N-representability conditions along a potential curve: starting from two N–H σ bonds and one lone pair of silylamine with its N–H4 bond stretched to 1.15 Å

We compare three geometries.
A. Silylamine (H₅NSi, SMILES N[SiH3]), with its N–H4 bond stretched from 1.01 to 1.15 Å. Bond lengths in Å: N–H3 1.01.
B. Silylamine, with its N–H4 bond stretched from 1.01 to 1.80 Å. Bond lengths in Å: N–H3 1.01.
C. Silylamine, with its N–H4 bond stretched from 1.01 to 2.15 Å. Bond lengths in Å: N–H3 1.01.

We keep 6 electrons in 5 atom-centred combinations of RHF/6-31G* orbitals, and freeze the other 20. They are 1 = sp(N→H3), 2 = s(H3), 3 = sp(N→H4), 4 = s(H4), 5 = sp(N). At B, 3 = p(N→H4). At C, 3 = p(N→H4).

H = Σ h_pq E_pq + ½ Σ (pq|rs)(E_pq E_rs − δ_qr E_ps), where E_pq = a_p†a_q + b_p†b_q, and a and b annihilate up and down electrons. Our bounds are for this finite model, defined by these rounded integrals, with h_pq = h_qp, (pq|rs) = (qp|rs) = (rs|pq) and all others zero. Repulsion integrals under 10 were replaced by their mean field. All energies are in millihartree. H leaves out the nuclear repulsion and the frozen electrons' energy, which change with the geometry, so only the gaps can be compared between geometries. Each integral is given at A/B/C.
h11 = −3517/−3387/−3338, h22 = −2362/−2299/−2272, h33 = −3433/−3077/−2979, h44 = −2269/−1842/−1673, h55 = −3067/−2999/−2986, h12 = −421/−428/−428, h13 = −171/−61/−36, h14 = −78/−4/5, h15 = −115/−138/−159, h23 = −83/10/39, h24 = −57/−19/−15, h25 = −61/−77/−84, h34 = −292/−26/18, h35 = −103/−86/−69, h45 = −54/−23/−17
(11|11) = 935/943/944, (11|22) = 529/529/529, (11|33) = 732/692/680, (11|44) = 375/281/244, (11|55) = 636/640/642, (22|22) = 802/802/802, (22|33) = 402/395/393, (22|44) = 266/216/195, (22|55) = 380/379/378, (33|33) = 876/716/681, (33|44) = 479/328/279, (33|55) = 624/597/592, (44|44) = 774/661/624, (44|55) = 356/274/244, (55|55) = 646/680/696
(12|12) = 17/16/16, (13|13) = 72/68/66, (15|15) = 58/59/59, (34|34) = 14/0/0, (35|35) = 54/51/53
(11|13) = 29/0/0, (11|14) = 19/0/0, (11|15) = 27/34/37, (11|34) = −30/−32/−31, (11|45) = 10/0/0, (22|12) = 31/30/30, (22|13) = 17/0/0, (22|14) = 12/0/0, (22|15) = 16/20/22, (22|23) = −18/−24/−23, (22|24) = 0/−10/−10, (22|25) = −19/−25/−28, (22|35) = −10/0/0, (33|12) = −24/−15/−13, (33|13) = 37/20/12, (33|15) = 0/0/12, (33|23) = 23/13/0, (33|25) = 12/12/12, (33|34) = −10/−23/−23, (33|35) = 30/26/21, (44|13) = 25/20/15, (44|14) = −11/0/0, (44|23) = 15/11/0, (44|34) = 19/−12/−17, (44|35) = 19/23/22, (44|45) = −13/0/0, (55|12) = −14/−15/−16, (55|13) = 0/−12/−12, (55|14) = 12/0/0, (55|15) = 30/35/35, (55|23) = 14/0/0, (55|25) = 14/19/21, (55|34) = −17/−21/−21, (55|35) = 27/15/10, (55|45) = 11/0/0
(13|35) = 0/18/22

We want one set of conditions that bounds the energy E of the lowest singlet well at all three geometries. Which are needed where? The variational 2-RDM (two-electron reduced density matrix) lower bound, or bootstrap, is a semidefinite program. Its unknowns are the one- and two-body moments (expectation values), and it minimizes ⟨H⟩ under conditions that the true state meets. The moments that it finds, the minimizer, need not be those of any state. They can be taken real, and averaged over spin rotations. We start with the sum rules ⟨N⟩ = 6, ⟨E_pq N⟩ = 6⟨E_pq⟩ and ⟨S²⟩ = 0, and with ⟨O†O⟩ ≥ 0 for every O that removes two electrons (the P condition), adds two (Q) or moves one (G). At each step we try further conditions, going on to larger ones, up to a limit, if none gains much. We shortlist them by their results, and from that list keep the cheapest that lowers the largest gap at least two thirds as much as the best.

For orbital 1, say, α1 = a1†a1, β1 = b1†b1, α1′ = 1 − α1, n1 = E11, m1 = 2 − n1, q1 = n1 − 1, and S1 is its spin. Numbers are computed in floating point unless they are called proved. Proved bounds are rounded outwards. Unproved energies and gains can be off by 1 in their last digit, as we round them so that they add up. Working uses the printed numbers, an expectation value given without working uses the unrounded moments, and a 0 may be a small number rounded.

The upper bounds come from trial states. Their main configurations are given as the number of electrons in each orbital, with their weights rounded down.
At A, the lowest singlet eigenvector is at −11788.308, with 11112 32.8%, 20112 19.7%, 11202 16.9%, 20202 8.6%, 02112 6.3%, 11022 5.8%.
At B, the lowest singlet eigenvector is at −10752.336, with 11112 43.7%, 20112 25.7%, 02112 8.5%, 11202 7.6%, 11022 4.0%, 20202 3.8%.
At C, the lowest singlet eigenvector is at −10489.501, with 11112 48.8%, 20112 28.1%, 02112 9.7%, 11202 3.9%, 11022 2.7%, 20022 2.5%.

Step 1. P, Q and G leave gaps of 1.480, 2.622 and 2.937.

We look at A. We show a few of the moments, rounded, in units of 10⁻⁴. We mostly pick ones that differ a lot from the trial state's, or that a test below depends on.
moment | meaning | trial state | minimizer
S1·S2 | spin correlation of sp(N→H3) and s(H3) | −4172 | −4199
S1·S3 | spin correlation of sp(N→H3) and sp(N→H4) | 119 | 169
S1·S4 | spin correlation of sp(N→H3) and s(H4) | −125 | −170
S2·S3 | spin correlation of s(H3) and sp(N→H4) | −125 | −169
S2·S4 | spin correlation of s(H3) and s(H4) | 118 | 166
E15² | a pair from sp(N) to sp(N→H3) | −86 | −123
E35² | a pair from sp(N) to sp(N→H4) | −96 | −120
Against the trial state, the minimizer changes the terms of H that move no electrons by −2.49. Among the others, it saves most on moving a pair from sp(N) to sp(N→H3) (−0.22), then a pair from sp(N) to sp(N→H4) (−0.13).

To find the numbered tests, we scan thousands of simple inequalities at the minimizer, and pick a few that it breaks, favouring short ones with a large estimated gain.

Erdahl's T1 condition is ⟨O†O + OO†⟩ ≥ 0 for any sum O of products of three annihilators. The three-body terms cancel.
(1) This tests the amplitude for moving two electrons from s(H3) and sp(N→H4) to sp(N→H3) and s(H4) with the T1 operators u = a1a2b3, v = a1b1a4 and w = b1a2a3, writing (u,v) for ⟨u†v + vu†⟩.
(u,u) = ⟨α1α2β3 + α1′α2′β3′⟩ = ⟨1 − α1 − α2 − β3 + α1α2 + α1β3 + α2β3⟩ = 10000 − 6076 − 3928 − 5921 + 4 + 3463 + 2461 = 3
(v,v) = ⟨α1β1α4 + α1′β1′α4′⟩ = ⟨1 − α1 − β1 − α4 + α1β1 + α1α4 + β1α4⟩ = 10000 − 6076 − 6076 − 4083 + 3276 + 2503 + 2616 = 2160
(w,w) = ⟨β1α2α3 + β1′α2′α3′⟩ = ⟨1 − β1 − α2 − α3 + β1α2 + β1α3 + α2α3⟩ = 10000 − 6076 − 3928 − 5921 + 2803 + 3463 + 2348 = 2689
(u,v) = ⟨−a4†b1†b3a2⟩ = −80
(u,w) = ⟨−a1†b3†b1a3⟩ = 113
(v,w) = ⟨−a1†a4†a3a2⟩ = −2380
For O = 5u − v − w, (O,O) = 25(3) + 2160 + 2689 − 10(−80) − 10(113) + 2(−2380) = −166, which is impossible. The trial state gives 56.

We look at B.
moment | meaning | trial state | minimizer
S1·S2 | spin correlation of sp(N→H3) and s(H3) | −4150 | −4192
S1·S3 | spin correlation of sp(N→H3) and p(N→H4) | 201 | 291
S2·S4 | spin correlation of s(H3) and s(H4) | 187 | 276
E15² | a pair from sp(N) to sp(N→H3) | −83 | −161
E35² | a pair from sp(N) to p(N→H4) | −112 | −170
Against the trial state, the minimizer changes the terms of H that move no electrons by −3.49. Among the others, it saves most on moving a pair from sp(N) to sp(N→H3) (−0.46), then a pair from sp(N) to p(N→H4) (−0.30), then an electron from sp(N) to sp(N→H3) (−0.20).

(2) This tests the amplitude for moving two electrons from s(H3) and p(N→H4) to sp(N→H3) and s(H4) with the T1 operators u = a1a2b3, v = b1a2a3 and w = a1b1a4.
(u,u) = ⟨α1α2β3 + α1′α2′β3′⟩ = ⟨1 − α1 − α2 − β3 + α1α2 + α1β3 + α2β3⟩ = 6
(v,v) = ⟨β1α2α3 + β1′α2′α3′⟩ = ⟨1 − β1 − α2 − α3 + β1α2 + β1α3 + α2α3⟩ = 2604
(w,w) = ⟨α1β1α4 + α1′β1′α4′⟩ = ⟨1 − α1 − β1 − α4 + α1β1 + α1α4 + β1α4⟩ = 2266
(u,v) = ⟨−a1†b3†b1a3⟩ = 194
(u,w) = ⟨−a4†b1†b3a2⟩ = −88
(v,w) = ⟨−a1†a4†a3a2⟩ = −2049
For O = 20u − 3v − 2w, (O,O) = 400(6) + 9(2604) + 4(2266) − 120(194) − 80(−88) + 12(−2049) = −5928, which is impossible. The trial state gives 2840.

We look at C.
moment | meaning | trial state | minimizer
S1·S2 | spin correlation of sp(N→H3) and s(H3) | −4159 | −4214
S1·S3 | spin correlation of sp(N→H3) and p(N→H4) | 245 | 343
S2·S4 | spin correlation of s(H3) and s(H4) | 226 | 325
E43 | an electron from p(N→H4) to s(H4) | 6534 | 6514
E15² | a pair from sp(N) to sp(N→H3) | −83 | −172
Against the trial state, the minimizer changes the terms of H that move no electrons by −3.42. Among the others, it saves most on moving a pair from sp(N) to sp(N→H3) (−0.52), then an electron from p(N→H4) to s(H4) (−0.39), then an electron from sp(N) to sp(N→H3) (−0.24).

(3) This tests the spins and occupations of sp(N→H3), s(H3) and p(N→H4) with the T1 operators u = a1a2b3, v = a1b1a2 and w = b1a2a3.
(u,u) = ⟨α1α2β3 + α1′α2′β3′⟩ = ⟨1 − α1 − α2 − β3 + α1α2 + α1β3 + α2β3⟩ = 7
(v,v) = ⟨α1β1α2 + α1′β1′α2′⟩ = ⟨1 − α1 − β1 − α2 + α1β1 + α1α2 + β1α2⟩ = 16
(w,w) = ⟨β1α2α3 + β1′α2′α3′⟩ = ⟨1 − β1 − α2 − α3 + β1α2 + β1α3 + α2α3⟩ = 2583
(u,v) = ⟨b3†b1 − b3†b1α1 − b3†b1α2⟩ = 14
(u,w) = ⟨−a1†b3†b1a3⟩ = 229
(v,w) = ⟨−a3†a1 + a3†a1β1 + a3†a1α2⟩ = 141
For O = 13u − v − w, (O,O) = 169(7) + 16 + 2583 − 26(14) − 26(229) + 2(141) = −2254, which is impossible. The trial state gives 865.

T2 is like T1, but for products of a creator followed by two annihilators. Braces limit O to some orbitals. Three sets in braces give the orbitals for each of O's three factors. Doublet or quartet limits O to that spin. We can ask that a few orbitals have a positive reduced density matrix, with only the electron numbers and spins that the other orbitals can complete. Its higher moments are new unknowns, shared with any other condition on those orbitals.
A condition's cost is its number of Lagrange multipliers: one for an equation or inequality, and r(r + 1)/2 for each spin block with r rows, which makes 1000 for P, Q and G. Its gain is the rise in the bound when we add it and solve again.
To search for good orbitals for a type of condition, we estimate the gains of many choices at one geometry, solve with up to three of the most promising, and list the best at that geometry. Other candidates may just take the orbitals of a numbered test. In all we solve with 18 conditions, and list 9.
condition | cost | gain at A | gain at B | gain at C | largest gap
T1 on {1}{1,2}{3,4} | 24 | 0.246 | 0.352 | 0.377 | 2.560
T1 on {1,2,3} | 37 | 0.079 | 0.280 | 0.339 | 2.598
T2 on {4,5} | 39 | 0.000 | 0.003 | 0.009 | 2.928
quartet T2 on {1,2,4} | 45 | 0.245 | 0.512 | 0.517 | 2.420
(3) for every choice of orbitals | 60 | 0.000 | 0.114 | 0.247 | 2.690
T2 on {1,2}†{4}{3,4,5} | 65 | 0.248 | 0.460 | 0.517 | 2.420
density matrix of {1,2,3} | 91 | 0.737 | 0.982 | 1.097 | 1.840
(2) for every choice of orbitals | 120 | 0.047 | 0.248 | 0.223 | 2.714
T1 on {1,3}{1,2,4}{2,3,4} | 181 | 0.665 | 0.892 | 0.992 | 1.945
We keep the density matrix of {1,2,3}, and the gaps become 0.743, 1.640 and 1.840.

Step 2. The largest gap is at C.
moment | meaning | trial state | minimizer
m5 | holes in sp(N) | 44 | 85
q3 | excess electrons in p(N→H4) | 129 | 151
S4·S5 | spin correlation of s(H4) and sp(N) | −22 | −39
E25 | an electron from sp(N) to s(H3) | 135 | 250
E43 | an electron from p(N→H4) to s(H4) | 6534 | 6540

We solve with 13 conditions, and list 5.
condition | cost | gain at A | gain at B | gain at C | largest gap
T2 on {1,2} | 39 | 0.000 | 0.000 | 0.000 | 1.840
T1 on {2,4}{2,4}{1,3,4} | 58 | 0.046 | 0.146 | 0.181 | 1.659
density matrix of {2,3,4} | 91 | 0.278 | 0.460 | 0.567 | 1.273
T2 on {1,2,3,4,5}†{4}{3,4} | 135 | 0.001 | 0.139 | 0.215 | 1.625
T1 on {1,2,3,4} | 220 | 0.201 | 0.343 | 0.375 | 1.465
We keep the density matrix of {2,3,4}, and the gaps become 0.465, 1.180 and 1.273.

Step 3. The largest gap is at C. The unit is now 10⁻⁵.
moment | meaning | trial state | minimizer
m5 | holes in sp(N) | 444 | 899
S4·S5 | spin correlation of s(H4) and sp(N) | −221 | −423
E25 | an electron from sp(N) to s(H3) | 1349 | 1926
E35E45 | electrons from sp(N) to p(N→H4) and from sp(N) to s(H4) | 2456 | 4269
E43E45 | electrons from p(N→H4) to s(H4) and from sp(N) to s(H4) | 445 | 708

(4) This tests the amplitude for moving two electrons from sp(N) to p(N→H4) and s(H4) with the T1 operators u = a3a4b4, v = a3b3a5 and w = a4a5b5.
(u,u) = ⟨α3α4β4 + α3′α4′β4′⟩ = ⟨1 − α3 − α4 − β4 + α3α4 + α3β4 + α4β4⟩ = 87
(v,v) = ⟨α3β3α5 + α3′β3′α5′⟩ = ⟨α5′ + α3β3 − α3α5′ − β3α5′⟩ = 7202
(w,w) = ⟨α4α5β5 + α4′α5′β5′⟩ = ⟨α4 − α4α5′ − α4β5′ + α5′β5′⟩ = 49040
(u,v) = ⟨−a4†b4†b3a5⟩ = −354
(u,w) = ⟨−a3†b4†b5a5⟩ = −2134
(v,w) = ⟨−a3†b3†b5a4⟩ = −866
For O = 20u + v + w, (O,O) = 400(87) + 7202 + 49040 + 40(−354) + 40(−2134) + 2(−866) = −10210, which is impossible. The trial state gives 17593.

We solve with 21 conditions, and list 11.
condition | cost | gain at A | gain at B | gain at C | largest gap
T1 on {1,2,5} | 37 | 0.000 | 0.012 | 0.066 | 1.207
T2 on {4,5} | 39 | 0.000 | 0.026 | 0.013 | 1.260
quartet T2 on {1,2,4} | 45 | 0.014 | 0.014 | 0.016 | 1.257
(4) for every choice of orbitals | 60 | 0.000 | 0.000 | 0.011 | 1.262
density matrix of {3,4,5} | 91 | 0.021 | 0.161 | 0.199 | 1.074
T1 on {3,4}{2,3,5}{2,4,5} | 181 | 0.037 | 0.132 | 0.174 | 1.099
T2 on {1,3,4}†{1}{2,3,5} | 216 | 0.006 | 0.138 | 0.224 | 1.049
T1 on {1,3,4,5} | 220 | 0.047 | 0.145 | 0.169 | 1.104
T1 on {1,2,3,5} | 220 | 0.009 | 0.142 | 0.176 | 1.097
density matrices of {1,4,5}, {2,4,5} and {3,4,5} | 273 | 0.038 | 0.215 | 0.236 | 1.037
quartet T2 on {1,2,3,5}†{1,3,4}{2,3,4} | 300 | 0.200 | 0.482 | 0.536 | 0.737
We keep quartet T2 on {1,2,3,5}†{1,3,4}{2,3,4}, and the gaps become 0.265, 0.698 and 0.737.

Step 4. The largest gap is at C. The unit is now 10⁻⁴.
moment | meaning | trial state | minimizer
m5 | holes in sp(N) | 44 | 70
q4 | excess electrons in s(H4) | −127 | −117
S4·S5 | spin correlation of s(H4) and sp(N) | −22 | −33
E25 | an electron from sp(N) to s(H3) | 135 | 194
E43 | an electron from p(N→H4) to s(H4) | 6534 | 6538

We solve with 13 conditions, and list 6.
condition | cost | gain at A | gain at B | gain at C | largest gap
T1 on {1,2,5} | 37 | 0.000 | 0.015 | 0.084 | 0.683
density matrix of {1,2,5} | 91 | 0.021 | 0.113 | 0.172 | 0.585
T2 on {2,3,4}†{1}{2,5} | 99 | 0.000 | 0.000 | 0.025 | 0.712
density matrix of {1,3,4,5} | 475 | 0.186 | 0.544 | 0.580 | 0.157
density matrix of {1,2,3,5} | 475 | 0.153 | 0.444 | 0.553 | 0.254
T1 on {1,2}{1,2,3,5}{2,3,4,5} | 510 | 0.045 | 0.192 | 0.292 | 0.506
We keep the density matrix of {1,3,4,5}, and the gaps become 0.079, 0.154 and 0.157.

T2′ extends T2 by letting each of its two squares add its own single annihilators, on any of the same orbitals, to O.
The non-parallelity error, the largest gap less the smallest, has gone from 1.457 to 0.078. For comparison, P, Q and G would leave 0.237, 0.557 and 0.673 with all of T1 at a cost of 875, or 0.009, 0.018 and 0.016 with all of T2′ at a cost of 10455.

For the conditions that we kept, the Lagrange multipliers write H as a constant plus terms with nonnegative expectation values (a sum-of-squares certificate, too long to print). Rounding them and the trial states, checking in exact arithmetic and rounding the result outwards proves −11788.387 ≤ E(A) ≤ −11788.307, −10752.491 ≤ E(B) ≤ −10752.336 and −10489.659 ≤ E(C) ≤ −10489.501.
Evaluating the certificate in the trial state shows where the remaining gap at C is, rounded so as to add up: 0.002 in P, 0.020 in Q, 0.087 in G, 0.011 in the density matrix of {1,2,3}, 0.003 in the density matrix of {2,3,4}, 0.024 in quartet T2 on {1,2,3,5}†{1,3,4}{2,3,4} and 0.010 in the density matrix of {1,3,4,5}.